Magnetization steps of spins 1 on a sawtooth ring of 4 triangles

All 8 sites have spin s = 1. H = Σ J Sᵢ·Sⱼ over 12 bonds:
J = 1 on 1–2, 1–3, 1–7, 1–8, 2–3, 3–4, 3–5, 4–5, 5–6, 5–7, 6–7, 7–8
Bound the lowest energy E(S) of each total spin. With M the total Sᶻ, which M are provably the ground state's in H − hM?

Bounds on E(S) are rounded outwards (lower ones down, upper ones up). Gaps, steps and percentages come from the printed numbers.

The polarized state has E(8) = 12×1 = 12. A magnon Σ uᵢS⁻ᵢ lowers this by ε if εuᵢ = Σⱼ J sⱼ(uᵢ − uⱼ). Here Σⱼ J sⱼ is 4 on {1,3,5,7} and 2 on {2,4,6,8}, which leads to ε(ε − 2)(ε − 4)(ε − 6)(ε² − 6ε + 6)² = 0. The largest ε is 6. With each spin split into 2s spins 1/2, magnons are bosons whose hard cores and SᶻSᶻ repulsion (J > 0) only raise the energy, so E(8 − k) ≥ 12 − 6k, and ε is the saturation field. A mode with this ε has u = 1 on {1,5} and −1 on {3,7}, and 0 elsewhere.

For S = 4, split H − 2M into solvable pieces, whose minima add up to a lower bound. S(A) sums the spins on the sites A. M′ is a piece's own M:
  0.5 S(1,2,3)² − M′ is least at spin 0: 0.5×0 − 1×0 = 0; likewise S(1,7,8)², S(3,4,5)² and S(5,6,7)²
The pieces' fields total 2×1 = 2 on 1, 3, 5, 7; 1 on 2, 4, 6, 8. The field missing on single spins costs at most 4×1×1 = 4. Subtract the squares' s(s+1) terms, 12. The sum is −4 − 12 = −16, so at M = S, E(S) ≥ −16 + 2S.

A moment bound minimizes ⟨H⟩ requiring only ⟨O†O⟩ ≥ 0 for spin polynomials O of a given degree (at degree 3, scalars and vectors on connected sites), and that S² acts as S(S+1) in the moments used. From degree 2 it also uses two facts about a sector's lowest state: ⟨[H, Sᵢ·Sⱼ×Sₖ]⟩ = 0, and ⟨[O, [H, O]]⟩ ≥ 0 for O = Σ c Sᵢ·Sⱼ. At S = 4 the sizes are 6 (<0.1 s), 71 (<0.1 s) and 286 (0.2 s) moments. Certified bounds on E(S), with the pieces retuned for each S:
S | multiplets | magnons ≥ | pieces ≥ | degree 1 ≥ | degree 2 ≥ | degree 3 ≥ | trial ≤
7 | 7 | 6.000 | 6.000 | −1.167 | 5.920 | 5.999 | 6.000
6 | 28 | 0.000 | 0.000 | −5.331 | 0.821 | 0.950 | 0.954
5 | 76 | −6.000 | −4.000 | −8.492 | −3.307 | −3.154 | −3.139
4 | 154 | −12.000 | −8.000 | −10.650 | −6.462 | −6.370 | −6.345
3 | 238 | −18.000 | −10.000 | −11.798 | −8.381 | −8.052 | −7.932
2 | 280 | −24.000 | −12.000 | −12.001 | −9.389 | −9.099 | −8.983
1 | 232 | −30.000 | −12.000 | −12.001 | −9.784 | −9.409 | −9.038
0 | 91 | −36.000 | −12.000 | −12.001 | −9.717 | −9.450 | −9.385

Relative to the spectrum's width, about 12 + 9.385 = 21.385, the worst gaps to the trial energies are 124% for magnons (at S = 0), 14% for pieces (at S = 2), 34% for degree 1 (at S = 7), 3.5% for degree 2 (at S = 1) and 1.7% for degree 3 (at S = 1).

M = S is lowest wherever its trial energy − hS is below the lower bound − hS′ of every other spin S′. That proves these steps below saturation:
  M = 2 between h = −8.983 + 9.409 = 0.426 and −8.052 + 8.983 = 0.931
  M = 3 between h = −7.932 + 9.099 = 1.167 and −6.37 + 7.932 = 1.562
  M = 4 between h = −6.345 + 8.052 = 1.707 and −3.154 + 6.345 = 3.191
  M = 5 between h = −3.139 + 6.37 = 3.231 and 0.95 + 3.139 = 4.089
  M = 6 between h = 0.954 + 3.154 = 4.108 and 6 − 0.954 = 5.046
  M = 7 between h = 6 − 0.95 = 5.05 and 12 − 6 = 6
The widest of these, at 1/2 of the full M, spans 25% of the saturation field. The table leaves M = 0 and 1 undecided.